Ground-state bootstrap of a soft mode with two components

On the whole of ℝ², with ħ = 1, H = ½(p_x² + p_y²) + V and
  V = −0.5(x² + y²) + 0.25(x² + y²)² − 0.5(x + y).
Bound the ground energy E₀ on both sides.

Bounds, including derived ones, are rounded outwards (lower ones down, upper ones up). Widths and growth factors come from the printed numbers, and keep two significant digits.

Expanded, V = 0.25x⁴ + 0.5x²y² + 0.25y⁴ − 0.5x² − 0.5y² − 0.5x − 0.5y. The ground state is invariant under (x, y) → (y, x). The partial derivatives of V are
  V_x = x³ + xy² − x − 0.5
  V_y = x²y + y³ − y − 0.5
Stationarity, ⟨[H, O]⟩ = 0, gives
  O = xp_x: ⟨p_x²⟩ = ⟨x⁴⟩ + ⟨x²y²⟩ − ⟨x²⟩ − 0.5⟨x⟩
  O = p_x: ⟨x³⟩ + ⟨xy²⟩ − ⟨x⟩ − 0.5 = 0
So E₀ = ⟨ε⟩, with ε = 0.75x⁴ + 1.5x²y² + 0.75y⁴ − x² − y² − 0.75x − 0.75y.

Every state has ⟨O†O⟩ ≥ 0, and the ground state also has ⟨O†[H, O]⟩ ≥ 0, as O cannot lower its energy. For O = ∂_x + W, with a polynomial W, these are ⟨P⟩ ≥ 0 and ⟨N⟩ ≥ 0, where
  P = xV_x + W² − W_x, N = ½V_xx − 2WV_x + 0.5|∇W|², and likewise in the other variables.

From below:
  O = ∂_x − 0.7 + 0.6x − 0.1y + 0.3x² + 0.3y²: P₁ = 1.09x⁴ + 1.18x²y² + 0.09y⁴ + 0.36x³ − 0.06x²y + 0.36xy² − 0.06y³ − 1.06x² − 0.12xy − 0.41y² − 1.94x + 0.14y − 0.11
  O = ∂_y − 0.7 − 0.1x + 0.6y + 0.3x² + 0.3y²: P₂ = 0.09x⁴ + 1.18x²y² + 1.09y⁴ − 0.06x³ + 0.36x²y − 0.06xy² + 0.36y³ − 0.41x² − 0.12xy − 1.06y² + 0.14x − 1.94y − 0.11
  ε − 0.5P₁ − 0.5P₂ = 0.16x⁴ + 0.32x²y² + 0.16y⁴ − 0.15x³ − 0.15x²y − 0.15xy² − 0.15y³ − 0.265x² + 0.12xy − 0.265y² + 0.15x + 0.15y + 0.11
This equals −0.06 + vᵀGv, where the positive pivots of G's Gaussian elimination show that it is a sum of squares:
  v = (x² + y², y, x, 1), G = [0.16, −0.075, −0.075, −0.163; −0.075, 0.061, 0.06, 0.075; −0.075, 0.06, 0.061, 0.075; −0.163, 0.075, 0.075, 0.17], pivots ≈ 0.16, 0.026, 0.0020, 0.0039
Hence E₀ ≥ −0.06.

From above:
  O = ∂_x + 1.4x + 0.1y + 0.2xy − 0.2y²: N₃ = −0.4x⁴y + 0.4x³y² − 0.4x²y³ + 0.4xy⁴ − 2.8x⁴ − 0.2x³y − 2.8x²y² − 0.2xy³ + 0.4x²y − 0.4xy² + 4.32x² + 0.32xy + 0.4y² + 1.42x + 0.34y + 0.485
  O = ∂_y + 0.1x + 1.4y − 0.2x² + 0.2xy: N₄ = 0.4x⁴y − 0.4x³y² + 0.4x²y³ − 0.4xy⁴ − 0.2x³y − 2.8x²y² − 0.2xy³ − 2.8y⁴ − 0.4x²y + 0.4xy² + 0.4x² + 0.32xy + 4.32y² + 0.34x + 1.42y + 0.485
  −ε − 0.35N₃ − 0.35N₄ − 0.27V_x − 0.27V_y = 0.23x⁴ + 0.14x³y + 0.46x²y² + 0.14xy³ + 0.23y⁴ − 0.27x³ − 0.27x²y − 0.27xy² − 0.27y³ − 0.652x² − 0.224xy − 0.652y² + 0.404x + 0.404y − 0.0695
This equals −0.75 + vᵀGv:
  v = (y², xy, x², y, x, 1), G = [0.23, 0.07, 0.203, −0.135, −0.0952, −0.376; 0.07, 0.054, 0.07, −0.0398, −0.0398, −0.138; 0.203, 0.07, 0.23, −0.0952, −0.135, −0.376; −0.135, −0.0398, −0.0952, 0.1, 0.026, 0.202; −0.0952, −0.0398, −0.135, 0.026, 0.1, 0.202; −0.376, −0.138, −0.376, 0.202, 0.202, 0.6805], pivots ≈ 0.23, 0.033, 0.049, 0.0093, 0.0053, 0.019
Hence E₀ ≤ 0.75.

Give weight 1 to x and y and weight 2 to each momentum. Both conditions, for all O up to a total weight, and stationarity, for products of two such O, form a semidefinite program in the moments. Its least and greatest ⟨H⟩ bound E₀, and its duals are checked exactly. The width between the bounds is relative to the zero-point energy, E₀ − min V ≈ 1.24.

constraints | free moments | lower | upper | width | seconds
⟨V⟩ with position moments only | 8 | −1.0548 | none | — | 0.02
weight 2, without ⟨O†[H, O]⟩ ≥ 0 | 7 | −0.01 | none | — | 0.03
weight 2 (8 operators) | 9 | −0.01 | 0.66 | 0.54 | 0.04
weight 3 (16 operators) | 19 | 0.1823 | 0.217 | 0.028 | 0.07
weight 4 (30 operators) | 29 | 0.189087 | 0.18966 | 4.6×10⁻⁴ | 0.2
weight 5 (50 operators) | 47 | 0.18910190 | 0.18910196 | 4.8×10⁻⁸ | 0.6

Trial states give E₀ ≤ 0.211 (Hartree product) and E₀ ≤ 0.18910194 (44 oscillator states a variable). The bootstrap's upper bound passes the first at weight 4.

With constraints left out at weight 4, each bound's distance from the opposite end of the best interval, [0.18910190, 0.18910194], grows by the factor in brackets:

restriction | lower | upper
momenta appear in no product | 0.172 (×1100) | 0.60 (×740)
no product of two momenta | 0.18892 (×12) | 0.1903 (×2.1)
no O above weight 2 mixes variables | 0.1791 (×670) | 0.225 (×64)
⟨O†[H, O]⟩ ≥ 0 only to weight 3, stationarity kept | 0.1848 (×290) | 0.216 (×48)
⟨O†O⟩ only to weight 3 | 0.1878 (×87) | 0.1976 (×15)

The same constraints bound other means. The further columns are uncertified.

mean of | certified at weight 4 | a loose optimum at weight 2, without ⟨O†[H, O]⟩ ≥ 0 | Hartree product state
x | [0.4935, 0.4947] | 0.33 | 0.48
x² | [0.69399, 0.69474] | 0.74 | 0.67
xy | [0.20138, 0.20192] | 0.0066 | 0.23
x⁴ | [1.1478, 1.1494] | 1.03 | 1.06
p_x² | [0.6042, 0.6053] | 0.41 | 0.60

The covariance of x and y is in [−0.0434, −0.0416], so they are anticorrelated. The variance of x is at least 0.449, so the dipole sum rule makes its polarizability at least 4 × 0.449² ≥ 0.806. The harmonic approximation min V + ½Σω, with min V ≈ −1.0548 and ω ≈ 0.752, 1.922, gives 0.2822, which is provably too high.